Ising model on the fcc lattice of corners and face centres, with J₁, J₁′, J₂, J₂′ and J₂″

The infinite fcc lattice of corners and face centres consists of the integer points (x, y, z) with no odd coordinate (type A) or two (type B), with metric R² = x² + y² + z². Each site has a spin σ = ±1, and H = Σ J σᵢσⱼ, counting each pair once, with couplings labelled by symmetry class.

class | R² | example | pairs per site
1 | 2 | (0,0,0) to (1,1,0), A–B | 3
1′ | 2 | (1,1,0) to (1,0,1), B–B | 3
2 | 4 | (−1,1,0) to (1,1,0), B–B, ends share 2 class-1 neighbours | 3/2
2′ | 4 | (0,0,0) to (2,0,0), A–A | 3/4
2″ | 4 | (0,1,1) to (2,1,1), B–B, ends share no class-1 neighbours | 3/4

Bound the ground-state energy per site, E₀, for (J₁, J₁′, J₂, J₂′, J₂″) = (12, 7, 6, 1, −5), (3, 1, −2, 1, 1), (−3, 2, −1, −1, 1) and (5, 2, 3, −5, 1).

With spatial averages C = ⟨σᵢσⱼ⟩, the energy per site is E = 3J₁C₁ + 3J₁′C₁′ + (3/2)J₂C₂ + (3/4)J₂′C₂′ + (3/4)J₂″C₂″. An inequality that holds in every state of a small cluster can be averaged over all the cluster's symmetry images. That makes it a linear constraint on these moments in any configuration, periodic or not. Below, a, b, c, … are the values on a cluster's sites, in order, and brackets give the classes of their pairs. Each step adds a constraint that the last optimum violates, and minimizes E again. The steps were picked from a wider search, with the final certificate known.

For (12, 7, 6, 1, −5), E = 36C₁ + 21C₁′ + 9C₂ + (3/4)C₂′ − (15/4)C₂″. Term by term, E ≥ −141/2 at the moments (C₁, C₁′, C₂, C₂′, C₂″) = (−1, −1, −1, −1, 1).
On the equilateral triangle a (0,0,0), b (1,1,0), c (1,0,1) [ab, ac in class 1; bc in 1′], ⟨(a+b+c)²⟩ = 3 + 4C₁ + 2C₁′ ≥ 1, as the sum is odd, so L₁ = 1 + 2C₁ + C₁′ ≥ 0. It was −2 at the last optimum; now linear programming gives E ≥ −69/2 at (0, −1, −1, −1, 1).
On the equilateral triangle a (1,1,0), b (1,0,1), c (0,1,1) [all pairs in class 1′], (a+b+c)² ≥ 1 gives L₂ = 1 + 3C₁′ ≥ 0. It was −2; now E ≥ −65/2 at (−1/3, −1/3, −1, −1, 1).
On (0,0,0), (−1,1,0), (1,1,0) [ab, ac in 1; bc in 2], (a+b+c)² ≥ 1 gives L₃ = 1 + 2C₁ + C₂ ≥ 0. It was −2/3; now E ≥ −53/2 at (−1/3, −1/3, −1/3, −1, 1).
On (0,0,0), (2,0,0), (1,1,0) [ac, bc in 1; ab in 2′], (a+b+c)² ≥ 1 gives L₄ = 1 + 2C₁ + C₂′ ≥ 0. It was −2/3; now E ≥ −26 at (−1/3, −1/3, −1/3, −1/3, 1).
On a (1,0,−1), b (1,−1,0), c (0,0,0), d (1,1,0), e (1,0,1) [ac, bc, cd, ce in 1; ab, ad, be, de in 1′; ae, bd in 2], ⟨(a+b+c+d+e)²⟩ = 5 + 8C₁ + 8C₁′ + 4C₂ ≥ 1, so L₅ = 1 + 2C₁ + 2C₁′ + C₂ ≥ 0. It was −2/3; now E ≥ −87/4 at (−1/2, 0, 0, 0, 1).
On a (1,−1,0), b (0,0,0), c (2,0,0), d (1,1,0), e (1,0,1) [ab, ac, bd, be, cd, ce in 1; ae, de in 1′; ad in 2; bc in 2′], ⟨(a+b+c+d+e)²⟩ = 5 + 12C₁ + 4C₁′ + 2C₂ + 2C₂′ ≥ 1, so L₆ = 2 + 6C₁ + 2C₁′ + C₂ + C₂′ ≥ 0. It was −1; now E ≥ −21 at (−1/2, 0, 0, 1, 1).
The certificate is E + 21 = (15/2)L₁ + (9/4)L₃ + 6L₅ + (3/4)L₆ + (15/4)(1 − C₂″), in which no term is negative. From above, a search of periodic cells suggests σ = +1 only at (0,0,0), (2,0,0), (0,2,0), (2,2,0), (3,3,0), (0,1,1), (2,1,1), (0,0,2), (2,0,2), (0,2,2), (2,2,2), (3,3,2), (1,0,3), (1,2,3), with periods (4,0,0), (0,4,0), (0,0,4) (32-site cell). Per cell 72 of 96, 48 of 96, 24 of 48, 0 of 24 and 0 of 24 pairs are antiparallel, which matches the optimum, so E₀ = −21.
Relative to the ordering energy (a uniformly random configuration’s energy minus this one’s), 21, the gap went 236%, 64%, 55%, 26%, 24%, 3.6%, 0, and dropping one constraint reopens it to 4.8% (L₁), 19% (L₅) or 3.6% (L₆). Dropping just L₃ costs nothing. For general couplings the multipliers are (3J₁ − 3J₂ − 3J₂′)/2 on L₁, (3J₁ − 6J₁′ + 3J₂ − 3J₂′)/4 on L₃, (6J₁′ + 3J₂ − 3J₁)/4 on L₅, 3J₂′/4 on L₆ and −3J₂″/4 on (1 − C₂″). Varying J₂ alone, the proof holds for 3 ≤ J₂ ≤ 11.

For (3, 1, −2, 1, 1), E = 9C₁ + 3C₁′ − 3C₂ + (3/4)C₂′ + (3/4)C₂″. With L₁ to L₆, E ≥ −9 at (−1, 1, 1, 1, −1).
On (1,1,0), (0,1,1), (2,1,1) [ab, ac in 1′; bc in 2″], (b+c−a)² ≥ 1 gives L₇ = 1 − 2C₁′ + C₂″ ≥ 0. It was −2; now E ≥ −33/4 at (−1/2, 0, 1, 0, −1).
The certificate is E + 33/4 = (15/4)L₁ + (3/4)L₄ + (3/8)L₇ + 3(1 − C₂) + (3/8)(1 + C₂″). Take σ = −1 only at (0,0,0), (2,0,0), (2,2,0), (0,1,1), (1,2,1), (3,2,1), (0,3,1), (2,0,2), (1,1,2), (3,1,2), (1,3,2), (3,3,2), (0,1,3), (1,2,3), (3,2,3), (0,3,3), with periods (4,0,0), (0,4,0), (0,0,4) (32-site cell). Per cell 72 of 96, 48 of 96, 0 of 48, 12 of 24 and 24 of 24 pairs are antiparallel, which matches the optimum, so E₀ = −33/4.
Relative to the ordering energy, 33/4, the gap went 9.1%, 0, and dropping one constraint reopens it to 9.1% (L₁) or 9.1% (L₇). Dropping just L₄ costs nothing. As C₁′ = −(1/2)L₇ + (1/2)(1 + C₂″), any configuration within ε of E₀ has −(4/3)ε ≤ C₁′ ≤ (4/3)ε.

For (−3, 2, −1, −1, 1), E = −9C₁ + 6C₁′ − (3/2)C₂ − (3/4)C₂′ + (3/4)C₂″. With L₁ to L₇, E ≥ −14 at (1, −1/3, 1, 1, −1).
On the sites of L₁, (b+c−a)² ≥ 1 gives L₈ = 1 − 2C₁ + C₁′ ≥ 0. It was −4/3; now E ≥ −8 at (1/3, −1/3, 1, 1, −1).
On the sites of L₇, (a+b+c)² ≥ 1 gives L₉ = 1 + 2C₁′ + C₂″ ≥ 0. It was −2/3; now E ≥ −15/2 at (1/2, 0, 1, 1, −1).
On the rectangle a (2,0,0), b (2,1,1), c (0,1,1), d (0,0,0) [ab, cd in 1; da in 2′; bc in 2″], one of a = b, b ≠ c, c = d, d = a must fail. Their failure rates obey 2(1 − C₁)/2 + (1 + C₂″)/2 + (1 − C₂′)/2 ≥ 1, or L₁₀ = 2 − 2C₁ − C₂′ + C₂″ ≥ 0. It was −1, but (1/3, −1/3, 1, 1, −1/3) still reaches −15/2.
On a (1,1,0), b (1,0,1), c (0,1,1), d (2,1,1), e (1,2,1) [ab, ac, ad, ae, bc, bd, ce, de in 1′; be, cd in 2″], ⟨(a+b+c+d+e)²⟩ = 5 + 16C₁′ + 4C₂″ ≥ 1, so L₁₁ = 1 + 4C₁′ + C₂″ ≥ 0. It was −2/3; now E ≥ −36/5 at (2/5, −1/5, 1, 1, −1/5).
On a (0,0,0), b (2,0,0), c (1,1,0), d (1,0,1), e (0,1,1), f (1,2,1) [ac, ad, ae, bc, bd in 1; cd, ce, cf, de, ef in 1′; ab in 2′; df in 2″; af, be, bf in a further class 3, with R² = 6], ⟨(b+c+d+e+f−2a)²⟩ = 9 − 8C₁ + 10C₁′ − 4C₂′ + 2C₂″ ≥ 1, so L₁₂ = 4 − 4C₁ + 5C₁′ − 2C₂′ + C₂″ ≥ 0. It was −4/5; now E ≥ −7 at (4/9, −1/9, 1, 5/9, −5/9).
On a (0,0,0), b (2,0,0), c (1,1,0), d (1,0,1), e (0,1,1), f (1,2,1), g (1,1,2) [ac, ad, ae, bc, bd in 1; cd, ce, cf, de, dg, ef, eg, fg in 1′; ab in 2′; cg, df in 2″; af, ag, be, bf, bg in 3], ⟨(b+c+d+2e+f+g−2a)²⟩ = 13 − 12C₁ + 24C₁′ − 4C₂′ + 4C₂″ ≥ 1, so L₁₃ = 3 − 3C₁ + 6C₁′ − C₂′ + C₂″ ≥ 0. It was −1/9; now E ≥ −153/22 at (5/11, −1/11, 1, 7/11, −5/11).
On the octahedron a (0,0,0), b (2,0,0), c (1,1,0), d (1,0,1), e (0,1,1), f (2,1,1), add these lines, whose means follow the arrows:
  −(ac + ad + bc + bd) − 2(ae + bf) → −8C₁
  2(cd + ce + cf + de + df) → 10C₁′
  −2ab → −2C₂′
  2ef → 2C₂″
Over 2⁶ states the least sum is −6, so L₁₄ = 3 − 4C₁ + 5C₁′ − C₂′ + C₂″ ≥ 0. It was −4/11; now E ≥ −27/4 at (1/2, 0, 1, 1, 0).
The certificate is E + 27/4 = (51/16)L₈ + (3/16)L₁₀ + (9/16)L₁₄ + (3/2)(1 − C₂). Take σ = −1 only at (0,0,0), (2,0,0), (1,1,0), (3,1,0), (0,2,0), (1,3,0), (3,3,0), (1,0,1), (3,0,1), (0,1,1), (0,3,1), (0,0,2), (1,0,3), (3,0,3), (0,1,3), (0,3,3), with periods (4,0,0), (0,4,0), (0,0,4) (32-site cell). Per cell 24 of 96, 48 of 96, 0 of 48, 12 of 24 and 24 of 24 pairs are antiparallel, and the moments are (1/2, 0, 1, 0, −1), so E₀ = −27/4.
Relative to the ordering energy, 27/4, the gap went 107%, 19%, 11%, 11%, 6.7%, 3.7%, 3.0%, 0, and dropping one constraint reopens it to 51% (L₈), 2.2% (L₁₀) or 3.0% (L₁₄). The simpler choice of σ = −1 only at (1,0,1), with periods (2,0,0), (0,2,0), (0,0,2) (4-site cell) has moments (1/3, −1/3, 1, 1, 1), so the certificate's nonzero term is L₁₀ = 4/3, and it lies (3/16)·(4/3) = 1/4 above the lower bound.

For (5, 2, 3, −5, 1), E = 15C₁ + 6C₁′ + (9/2)C₂ − (15/4)C₂′ + (3/4)C₂″. With L₁ to L₁₄, E ≥ −12 at (−1/2, 0, 0, 1, −1).
On the rectangle a (2,0,0), b (0,0,0), c (0,1,1), d (2,1,1) [bc, da in 1; ab in 2′; cd in 2″], one of a = b, b ≠ c, c ≠ d, d ≠ a must fail. Their failure rates obey (1 − C₂′)/2 + 2(1 + C₁)/2 + (1 + C₂″)/2 ≥ 1, or L₁₅ = 2 + 2C₁ − C₂′ + C₂″ ≥ 0. It was −1; now E ≥ −45/4 at (−1/2, 0, 0, 1, 0).
On a (0,0,0), b (2,0,0), c (1,1,0), d (1,0,1), e (0,1,1), f (2,1,1), g (1,2,1), k (1,1,2), add:
  12(ae + bf) + 3(ac + ad + bc + bd) → 36C₁
  2(cd + ce + cf + cg + de + df + dk + eg + ek + fg + fk + gk) → 24C₁′
  −14ab → −14C₂′
  2(ck + dg + ef) → 6C₂″
  3(ag + ak + bg + bk) − 6(af + be) → 0, in class 3
Over 2⁸ states the least sum is −28, so L₁₆ = 14 + 18C₁ + 12C₁′ − 7C₂′ + 3C₂″ ≥ 0. It was −2; now E ≥ −43/4 at (−1/2, 0, 0, 1, 2/3).
The certificate is E + 43/4 = (3/4)L₁ + (27/8)L₃ + (9/8)L₅ + (1/4)L₁₆ + 2(1 − C₂′). Take σ = +1 only at (1,0,−1), (0,0,0), (2,0,0), (0,2,0), (2,2,0), (1,3,0), (0,1,1), (2,1,1), (1,−1,2), (0,0,2), (2,0,2), (0,2,2), (2,2,2), (1,2,3), with periods (4,0,0), (2,4,0), (2,0,4) (32-site cell). Per cell 72 of 96, 48 of 96, 24 of 48, 0 of 24 and 4 of 24 pairs are antiparallel, which matches the optimum, so E₀ = −43/4.
Relative to the ordering energy, 43/4, the gap went 12%, 4.7%, 0, and dropping one constraint reopens it to 19% (L₃), 7.0% (L₅) or 4.7% (L₁₆). Dropping just L₁ costs nothing. For general couplings the multipliers are (6J₁ − 6J₂ − 9J₂″)/4 on L₁, (6J₁ − 12J₁′ + 6J₂ + 3J₂″)/8 on L₃, (12J₁′ + 6J₂ − 6J₁ − 3J₂″)/8 on L₅, J₂″/4 on L₁₆ and (−3J₂′ − 7J₂″)/4 on (1 − C₂′). Varying J₁′ alone, the proof holds for 5/4 ≤ J₁′ ≤ 17/4. Below 5/4 the structure is beaten by σ = −1 only at (0,0,0), (0,1,1), (0,0,2), with periods (2,2,0), (2,0,2), (0,2,2) (8-site cell), with moments (−2/3, 1/3, 1/3, 1, 1/3). Above 17/4 it is beaten by σ = −1 only at (1,1,0), (0,1,1), (1,1,2), (1,0,3), with periods (2,0,0), (0,2,0), (0,0,4) (8-site cell), with moments (−1/3, −1/3, 1/3, 1, 1).

The searches whose results were kept took 1 s.